H₅⁴⁺ as an irregular planar cluster: a two-sided bound from Temple's inequality, with the next level bounded by Sturmians

An electron moves around these fixed nuclei, with positions (x, y, z) in bohr:
  1: charge 1 at (0.2, 0.5, 0)
  2: charge 1 at (0, −1.2, 0)
  3: charge 1 at (1.9, 0.2, 0)
  4: charge 1 at (−1.1, −0.4, 0)
  5: charge 1 at (−1, 0.9, 0)
E is the ground-state energy. In atomic units, without the constant repulsion between the nuclei, H = −∇²/2 + V, where V is the sum over the nuclei of −(charge)/(distance from the nucleus). Write Δ for ∇².
A variational calculation with many Gaussians gives E ≈ −3.2101 (computed). It guides the search, but the proof does not rely on it. The task is to bound E from both sides, without a basis set. Proved bounds are rounded outwards at each step, and the window comes from the printed bounds.

Let E₁ be the next level among states that are even in z, as the lowest one is. On these states (H − E)(H − E₁) ≥ 0, as no level lies between. For a trial state with mean ⟨H⟩ < E₁ and variance σ² = ⟨H²⟩ − ⟨H⟩², that gives
  ⟨H⟩ − σ²/(E₁ − ⟨H⟩) ≤ E ≤ ⟨H⟩ (Temple's inequality).
E₁ may be replaced by a proved lower bound that is still above ⟨H⟩, but not by a variational estimate, which is too high. So first bound E₁ from below.

Let T = (k² − ∇²)/2. By the Birman–Schwinger principle, H has as many levels below −k²/2 as −kT⁻¹V has eigenvalues above k. For one nucleus of charge Z, that operator's eigenvalues are Z/n, and its eigenfunctions are the Sturmians of shell n, which are hydrogen-like orbitals that all have the exponent k. Keep the shells n ≤ N on each nucleus, and raise its other eigenvalues to Z/(N + 1). In the inner product ⟨f|T|g⟩, that gives
  −kT⁻¹V ≤ C + F,
where the number C is the sum of Z/(N + 1) over the nuclei, and F is the sum of Z(1/n − 1/(N + 1)) times the projection on each shell that is kept. F has finite rank, so its eigenvalues are those of a small matrix of the Sturmians' overlaps. These are polynomials times exponentials, such as (1 + kR) exp(−kR) for two 1s Sturmians a distance R apart. If C plus F's second largest eigenvalue on these states is at most k, then E₁ ≥ −k²/2. Here are the smallest such k, rounded up, as shells are added:
  N | size of the matrix | C | k | F's two largest eigenvalues | −k²/2, rounded down
  1 | 5 | 2.500 | 3.01 | 0.600, 0.509 | −4.54
  2 | 20 | 1.667 | 2.4 | 1.087, 0.732 | −2.88
  3 | 50 | 1.250 | 2.23 | 1.496, 0.969 | −2.49
At k = 2.23, the condition was verified in interval arithmetic, which proves E₁ ≥ −2.49.

Terms that are alike share a coefficient, and are written as sums:
  Σ is over all the nuclei
  Σ_B is over nucleus 2
  Σ_D is over nucleus 4
  Σ_F is over nucleus 5
  Σ_K is over the pair (1, 5), 1.3 apart
  Σ_L is over the pair (4, 5), 1.3 apart
  Σ_M is over the pair (2, 4), 1.4 apart
  Σ_N is over the pair (1, 4), 1.6 apart
  Σ_O is over the pair (1, 2), 1.7 apart
  Σ_P is over the pair (1, 3), 1.7 apart
  Σ_T is over the triple (1, 4, 5)
Inside a sum, a, b and d are the electron's distances from the first, second and third nucleus. So |∇a| = 1 and Δa = 2/a, and c = ∇a·∇b is the cosine of the angle between the directions to the two nuclei. Also r² = x² + y² + z².

Now take ψ = P, with P a combination of Slater-like functions, so that Hψ = VP − ΔP/2. The variance is the mean square of Hψ/ψ − ⟨H⟩, the deviation of the local energy. The tables of regions show where that is large, but do not steer the search. Each round scans a fixed list of functions, with exponents and constants sized from the variational calculation, skipping any that are nearly combinations of those in use. Of the candidates that do not raise ⟨H⟩ too far, it keeps the one that gives the least σ². The others shown are sampled afterwards, favouring a low σ² or ⟨H⟩ but leaving out near-ties with the one kept. These rounds are only computed, and the last state is then treated rigorously.

Using the computed E, draw an exponent at random near 0.9√(−2E), and round it. Start with equal orbitals on all the nuclei, P = Σ(exp(−2.2a)).
Then ⟨H⟩ ≈ −2.87 and σ² ≈ 3.6. Temple's correction is about 3.6/0.38 ≈ 9.5.

Round 1. The variance comes from these regions:
  region | probability | share of σ² | mean deviation there
  within 0.5 of nucleus 1 | 7% | 14% | 0.8
  within 0.5 of nucleus 2 | 6% | 18% | 1.7
  within 0.5 of nucleus 3 | 5% | 25% | 2.8
  within 0.5 of nucleus 4 | 7% | 14% | 0.9
  within 0.5 of nucleus 5 | 7% | 15% | 1.2
  elsewhere | 68% | 14% | −0.6
Some of the candidates have these Laplacians:
  f = Σ_O(exp(−1.76a − 0.44b)), Δf = Σ_O((−3.52/a − 0.88/b + 0.1936(17 + 8c)) exp(−1.76a − 0.44b)).
  f = Σ_K((a + b) exp(−1.1a − 1.1b)), Δf = Σ_K((2/a − 2.2(a + b)/a + 2/b − 2.2(a + b)/b − 4.4(1 + c) + 2.42(1 + c)(a + b)) exp(−1.1a − 1.1b)).
  f = Σ_N((a + b) exp(−1.1a − 1.1b)), Δf = Σ_N((2/a − 2.2(a + b)/a + 2/b − 2.2(a + b)/b − 4.4(1 + c) + 2.42(1 + c)(a + b)) exp(−1.1a − 1.1b)).
  f = Σ_M(exp(−1.1a − 1.1b)/(a + b)), Δf = Σ_M((−2.2/(a(a + b)) − 2.2/(b(a + b)) + 2.42(1 + c)/(a + b) − 2/(a(a + b)²) − 2/(b(a + b)²) + 4.4(1 + c)/(a + b)² + 4(1 + c)/(a + b)³) exp(−1.1a − 1.1b)).
With the coefficients that minimize σ² for each of the 90 candidates, the results include:
  function | its coefficient | ⟨H⟩ | σ²
  Σ_O(exp(−1.76a − 0.44b)) | 9.1 | −2.961 | 1.91
  Σ_K((a + b) exp(−1.1a − 1.1b)) | 6.6 | −3.050 | 0.315
  Σ_N((a + b) exp(−1.1a − 1.1b)) | 7.7 | −3.169 | 0.142
  Σ_M(exp(−1.1a − 1.1b)/(a + b)) | 3.7 | −2.862 | 3.30
Keep Σ_N((a + b) exp(−1.1a − 1.1b)). Rounded, P = Σ(exp(−2.2a)) + 8 Σ_N((a + b) exp(−1.1a − 1.1b)).
Then ⟨H⟩ ≈ −3.17 and σ² ≈ 0.14. Temple's correction is about 0.14/0.68 ≈ 0.21.

Round 2. The variance comes from these regions:
  region | probability | share of σ² | mean deviation there
  within 0.5 of nucleus 1 | 6% | 5% | −0.23
  within 0.5 of nucleus 2 | 2% | 5% | −0.4
  within 0.5 of nucleus 3 | 1% | 23% | 1.4
  within 0.5 of nucleus 4 | 6% | 4% | −0.11
  within 0.5 of nucleus 5 | 4% | 14% | −0.7
  in between | 80% | 46% | 0.05
  over 2 from every nucleus | 1% | 3% | 0.5
Some of the candidates have these Laplacians:
  f = Σ_D(exp(−2.2a)/(1 + a)), Δf = Σ_D((−4.4/(a(1 + a)) + 4.84/(1 + a) − 2/(a(1 + a)²) + 4.4/(1 + a)² + 2/(1 + a)³) exp(−2.2a)).
  f = Σ_L((a² − b²) exp(−4a)), Δf = Σ_L((−24a + 8b²/a + 16a² − 16b² + 16bc) exp(−4a)).
  f = Σ_P(exp(−2.2b)/(3 + a)), Δf = Σ_P((−4.4/(b(3 + a)) + 4.84/(3 + a) − 2/(a(3 + a)²) + 4.4c/(3 + a)² + 2/(3 + a)³) exp(−2.2b)).
With the coefficients that minimize σ² for each of the 89 candidates, the results include:
  function | its coefficient | ⟨H⟩ | σ²
  Σ_T(abd exp(−0.74a − 0.74b − 0.74d)) | −1.5 | −3.185 | 0.113
  Σ_D(exp(−2.2a)/(1 + a)) | no gain (meaning under about 1%)
  Σ_L((a² − b²) exp(−4a)) | no gain
  Σ_P(exp(−2.2b)/(3 + a)) | −3.5 | −3.175 | 0.104
Keep Σ_P(exp(−2.2b)/(3 + a)). Rounded, P = Σ(exp(−2.2a)) + 6 Σ_N((a + b) exp(−1.1a − 1.1b)) − 3 Σ_P(exp(−2.2b)/(3 + a)).
Then ⟨H⟩ ≈ −3.18 and σ² ≈ 0.11. Temple's correction is about 0.11/0.69 ≈ 0.16.

Round 3. The variance comes from these regions:
  region | probability | share of σ² | mean deviation there
  within 0.5 of nucleus 1 | 7% | 5% | −0.10
  within 0.5 of nucleus 2 | 2% | 9% | −0.2
  within 0.5 of nucleus 3 | under 0.5% | 4% | 0.2
  within 0.5 of nucleus 4 | 7% | 6% | −0.01
  within 0.5 of nucleus 5 | 4% | 12% | −0.5
  in between | 79% | 61% | 0.03
  over 2 from every nucleus | 1% | 3% | 0.5
Some of the candidates have these Laplacians:
  f = Σ_L((a + b)² exp(−1.1a − 1.1b)), Δf = Σ_L((4(a + b)/a − 2.2(a + b)²/a + 4(a + b)/b − 2.2(a + b)²/b + 4(1 + c) − 8.8(1 + c)(a + b) + 2.42(1 + c)(a + b)²) exp(−1.1a − 1.1b)).
  f = exp(−4√(3 + r²)), Δf = (16r²/(3 + r²) + 4r²/((3 + r²)√(3 + r²)) − 12/√(3 + r²)) exp(−4√(3 + r²)).
  f = exp(−2.2√(1 + r²)), Δf = (4.84r²/(1 + r²) + 2.2r²/((1 + r²)√(1 + r²)) − 6.6/√(1 + r²)) exp(−2.2√(1 + r²)).
  f = Σ_K((b² − a²) exp(−6b)), Δf = Σ_K((12a²/b − 36b − 36a² + 24ac + 36b²) exp(−6b)).
With the coefficients that minimize σ² for each of the 88 candidates, the results include:
  function | its coefficient | ⟨H⟩ | σ²
  Σ_L((a + b)² exp(−1.1a − 1.1b)) | −0.58 | −3.190 | 0.0768
  exp(−4√(3 + r²)) | 500 | −3.189 | 0.0833
  exp(−2.2√(1 + r²)) | 5.2 | −3.188 | 0.0853
  Σ_K((b² − a²) exp(−6b)) | no gain
Keep Σ_L((a + b)² exp(−1.1a − 1.1b)). Rounded, P = Σ(exp(−2.2a)) + 8 Σ_N((a + b) exp(−1.1a − 1.1b)) − 3 Σ_P(exp(−2.2b)/(3 + a)) − 0.6 Σ_L((a + b)² exp(−1.1a − 1.1b)).
Then ⟨H⟩ ≈ −3.19 and σ² ≈ 0.079. Temple's correction is about 0.079/0.70 ≈ 0.11.

Round 4. The variance comes from these regions:
  region | probability | share of σ² | mean deviation there
  within 0.5 of nucleus 1 | 8% | 6% | −0.03
  within 0.5 of nucleus 2 | 2% | 10% | −0.3
  within 0.5 of nucleus 3 | under 0.5% | 4% | within ±0.05
  within 0.5 of nucleus 4 | 7% | 11% | 0.16
  within 0.5 of nucleus 5 | 4% | 11% | −0.42
  in between | 78% | 56% | 0.01
  over 2 from every nucleus | 1% | 2% | 0.22
Some of the candidates have these Laplacians:
  f = x exp(−2.2√(3 + r²))/(3 + r²), Δf = (−11x/((3 + r²)√(3 + r²)) − 10x/(3 + r²)² + 4.84r²x/(3 + r²)² + 11r²x/((3 + r²)²√(3 + r²)) + 8r²x/(3 + r²)³) exp(−2.2√(3 + r²)).
  f = z² exp(−2.2√(1 + r²))/(1 + r²), Δf = (2/(1 + r²) − 15.4z²/((1 + r²)√(1 + r²)) − 14z²/(1 + r²)² + 4.84r²z²/(1 + r²)² + 11r²z²/((1 + r²)²√(1 + r²)) + 8r²z²/(1 + r²)³) exp(−2.2√(1 + r²)).
  f = Σ_N(exp(−2a − 2b)), Δf = Σ_N((−4/a − 4/b + 8 + 8c) exp(−2a − 2b)).
  f = Σ_P(exp(−1.1a − 2.2b)), Δf = Σ_P((−2.2/a − 4.4/b + 1.21(5 + 4c)) exp(−1.1a − 2.2b)).
  f = Σ_P(exp(−1.1a − 1.1b)), Δf = Σ_P((−2.2/a − 2.2/b + 2.42(1 + c)) exp(−1.1a − 1.1b)).
  f = Σ_F(exp(−2.2a)/(3 + a)), Δf = Σ_F((−4.4/(a(3 + a)) + 4.84/(3 + a) − 2/(a(3 + a)²) + 4.4/(3 + a)² + 2/(3 + a)³) exp(−2.2a)).
With the coefficients that minimize σ² for each of the 87 candidates, the results include:
  function | its coefficient | ⟨H⟩ | σ²
  x exp(−2.2√(3 + r²))/(3 + r²) | no gain
  z² exp(−2.2√(1 + r²))/(1 + r²) | −7.7 | −3.195 | 0.0581
  Σ_N(exp(−2a − 2b)) | 5.4 | −3.191 | 0.0675
  Σ_P(exp(−1.1a − 2.2b)) | 2.7 | −3.190 | 0.0735
  Σ_P(exp(−1.1a − 1.1b)) | 1.3 | −3.189 | 0.0740
  Σ_F(exp(−2.2a)/(3 + a)) | 0.64 | −3.191 | 0.0740
Keep z² exp(−2.2√(1 + r²))/(1 + r²). Rounded, P = Σ(exp(−2.2a)) + 9 Σ_N((a + b) exp(−1.1a − 1.1b)) − 3 Σ_P(exp(−2.2b)/(3 + a)) − 0.6 Σ_L((a + b)² exp(−1.1a − 1.1b)) − 8z² exp(−2.2√(1 + r²))/(1 + r²).
Then ⟨H⟩ ≈ −3.195 and σ² ≈ 0.059. Temple's correction is about 0.059/0.71 ≈ 0.083.

Round 5. The variance comes from these regions:
  region | probability | share of σ² | mean deviation there
  within 0.5 of nucleus 1 | 8% | 6% | 0.05
  within 0.5 of nucleus 2 | 2% | 10% | −0.29
  within 0.5 of nucleus 3 | under 0.5% | 4% | −0.1
  within 0.5 of nucleus 4 | 7% | 11% | 0.15
  within 0.5 of nucleus 5 | 4% | 17% | −0.5
  in between | 78% | 50% | 0.01
  over 2 from every nucleus | 1% | 2% | 0.21
Some of the candidates have these Laplacians:
  f = Σ_N(exp(−2.2a)/(1 + b)), Δf = Σ_N((−4.4/(a(1 + b)) + 4.84/(1 + b) − 2/(b(1 + b)²) + 4.4c/(1 + b)² + 2/(1 + b)³) exp(−2.2a)).
  f = y² exp(−2.2√(1 + r²))/(1 + r²), Δf = (2/(1 + r²) − 15.4y²/((1 + r²)√(1 + r²)) − 14y²/(1 + r²)² + 4.84r²y²/(1 + r²)² + 11r²y²/((1 + r²)²√(1 + r²)) + 8r²y²/(1 + r²)³) exp(−2.2√(1 + r²)).
  f = Σ_K(exp(−1.1a − 2.2b)), Δf = Σ_K((−2.2/a − 4.4/b + 1.21(5 + 4c)) exp(−1.1a − 2.2b)).
  f = Σ_N(a² exp(−2.2b)), Δf = Σ_N((6 − 4.4a²/b + 4.84a² − 8.8ac) exp(−2.2b)).
  f = Σ_B(exp(−2.2a)/(1 + a)), Δf = Σ_B((−4.4/(a(1 + a)) + 4.84/(1 + a) − 2/(a(1 + a)²) + 4.4/(1 + a)² + 2/(1 + a)³) exp(−2.2a)).
With the coefficients that minimize σ² for each of the 86 candidates, the results include:
  function | its coefficient | ⟨H⟩ | σ²
  Σ_N(exp(−2.2a)/(1 + b)) | no gain
  y² exp(−2.2√(1 + r²))/(1 + r²) | 1.7 | −3.195 | 0.0575
  Σ_K(exp(−1.1a − 2.2b)) | 1.7 | −3.198 | 0.0476
  Σ_N(a² exp(−2.2b)) | −0.12 | −3.199 | 0.0507
  Σ_B(exp(−2.2a)/(1 + a)) | −0.088 | −3.195 | 0.0573
Keep Σ_K(exp(−1.1a − 2.2b)). Rounded, P = Σ(exp(−2.2a)) + 10 Σ_N((a + b) exp(−1.1a − 1.1b)) − 3 Σ_P(exp(−2.2b)/(3 + a)) − 0.6 Σ_L((a + b)² exp(−1.1a − 1.1b)) − 9z² exp(−2.2√(1 + r²))/(1 + r²) + 2 Σ_K(exp(−1.1a − 2.2b)).
Then ⟨H⟩ ≈ −3.198 and σ² ≈ 0.048. Temple's correction is about 0.048/0.71 ≈ 0.068.

Round 6. The variance comes from these regions:
  region | probability | share of σ² | mean deviation there
  within 0.5 of nucleus 1 | 8% | 6% | 0.01
  within 0.5 of nucleus 2 | 2% | 11% | −0.40
  within 0.5 of nucleus 3 | under 0.5% | 4% | −0.2
  within 0.5 of nucleus 4 | 7% | 10% | 0.07
  within 0.5 of nucleus 5 | 4% | 11% | −0.18
  in between | 78% | 56% | 0.01
  over 2 from every nucleus | 1% | 2% | 0.24
Some of the candidates have these Laplacians:
  f = x² exp(−2.2√(3 + r²))/(3 + r²), Δf = (2/(3 + r²) − 15.4x²/((3 + r²)√(3 + r²)) − 14x²/(3 + r²)² + 4.84r²x²/(3 + r²)² + 11r²x²/((3 + r²)²√(3 + r²)) + 8r²x²/(3 + r²)³) exp(−2.2√(3 + r²)).
  f = Σ_F(a² exp(−6a)), Δf = Σ_F((6 − 36a + 36a²) exp(−6a)).
  f = Σ_P((a² − b²) exp(−4a)), Δf = Σ_P((−24a + 8b²/a + 16a² − 16b² + 16bc) exp(−4a)).
  f = Σ_N(ab exp(−2a − 2b)), Δf = Σ_N((2a/b + 2b/a − 8a − 8b + 2c + 8ab − 4ac − 4bc + 8abc) exp(−2a − 2b)).
With the coefficients that minimize σ² for each of the 85 candidates, the results include:
  function | its coefficient | ⟨H⟩ | σ²
  exp(−2.2√(1 + r²)) | 3.2 | −3.201 | 0.0433
  x² exp(−2.2√(3 + r²))/(3 + r²) | no gain
  Σ_F(a² exp(−6a)) | 4.6 | −3.199 | 0.0423
  Σ_N(exp(−2a − 2b)) | 6.5 | −3.198 | 0.0392
  Σ_P((a² − b²) exp(−4a)) | −0.027 | −3.198 | 0.0468
  Σ_N(ab exp(−2a − 2b)) | no gain
Keep Σ_N(exp(−2a − 2b)). Rounded, P = Σ(exp(−2.2a)) + 10 Σ_N((a + b) exp(−1.1a − 1.1b)) − 3 Σ_P(exp(−2.2b)/(3 + a)) − 0.58 Σ_L((a + b)² exp(−1.1a − 1.1b)) − 8z² exp(−2.2√(1 + r²))/(1 + r²) + 2 Σ_K(exp(−1.1a − 2.2b)) + 6 Σ_N(exp(−2a − 2b)).
Then ⟨H⟩ ≈ −3.199 and σ² ≈ 0.040. Temple's correction is about 0.040/0.71 ≈ 0.056.

Round 7. The variance comes from these regions:
  region | probability | share of σ² | mean deviation there
  within 0.5 of nucleus 1 | 8% | 2% | 0.08
  within 0.5 of nucleus 2 | 2% | 16% | −0.5
  within 0.5 of nucleus 3 | under 0.5% | 4% | −0.2
  within 0.5 of nucleus 4 | 7% | 8% | 0.15
  within 0.5 of nucleus 5 | 4% | 14% | −0.25
  in between | 78% | 54% | within ±0.005
  over 2 from every nucleus | 1% | 2% | 0.25
Some of the candidates have these Laplacians:
  f = Σ_N((a² − b²) exp(−6a)), Δf = Σ_N((−36a + 12b²/a + 36a² − 36b² + 24bc) exp(−6a)).
  f = exp(−2.2√(3 + r²)), Δf = (4.84r²/(3 + r²) + 2.2r²/((3 + r²)√(3 + r²)) − 6.6/√(3 + r²)) exp(−2.2√(3 + r²)).
  f = Σ_N(ab exp(−1.1a − 1.1b)), Δf = Σ_N((2a/b + 2b/a − 2.2a(2 + c) − 2.2b(2 + c) + 2c + 2.42ab(1 + c)) exp(−1.1a − 1.1b)).
  f = Σ_F(a exp(−4a)), Δf = Σ_F((2/a − 16 + 16a) exp(−4a)).
  f = Σ_K((a − b) exp(−2.2a)), Δf = Σ_K((2/a − 2/b − 8.8 + 4.4b/a + 4.84a − 4.84b + 4.4c) exp(−2.2a)).
  f = Σ_B(exp(−2.2a)/(3 + a)), Δf = Σ_B((−4.4/(a(3 + a)) + 4.84/(3 + a) − 2/(a(3 + a)²) + 4.4/(3 + a)² + 2/(3 + a)³) exp(−2.2a)).
With the coefficients that minimize σ² for each of the 84 candidates, the results include:
  function | its coefficient | ⟨H⟩ | σ²
  Σ_F(a² exp(−6a)) | 5.4 | −3.200 | 0.0333
  Σ_N((a² − b²) exp(−6a)) | no gain
  exp(−2.2√(3 + r²)) | 23 | −3.202 | 0.0347
  Σ_N(ab exp(−1.1a − 1.1b)) | 0.74 | −3.199 | 0.0386
  Σ_F(a exp(−4a)) | 0.99 | −3.200 | 0.0321
  Σ_K((a − b) exp(−2.2a)) | no gain
  Σ_B(exp(−2.2a)/(3 + a)) | 0.76 | −3.199 | 0.0374
Keep Σ_F(a exp(−4a)). Rounded, P = Σ(exp(−2.2a)) + 10 Σ_N((a + b) exp(−1.1a − 1.1b)) − 3 Σ_P(exp(−2.2b)/(3 + a)) − 0.6 Σ_L((a + b)² exp(−1.1a − 1.1b)) − 7z² exp(−2.2√(1 + r²))/(1 + r²) + 3 Σ_K(exp(−1.1a − 2.2b)) + 7 Σ_N(exp(−2a − 2b)) + Σ_F(a exp(−4a)).
Then ⟨H⟩ ≈ −3.200 and σ² ≈ 0.033. Temple's correction is about 0.033/0.71 ≈ 0.046.
One more round still finds a gain, but only seven rounds were planned, so stop here.

For the last state kept, integration with interval arithmetic on boxes, with separate bounds at the nuclei and far away, gives −3.2018 ≤ ⟨H⟩ ≤ −3.1986 and σ² ≤ 0.0333. Temple's correction is at most 0.0333/0.708 ≤ 0.0471, which proves −3.2489 ≤ E ≤ −3.1986, a window of 0.050.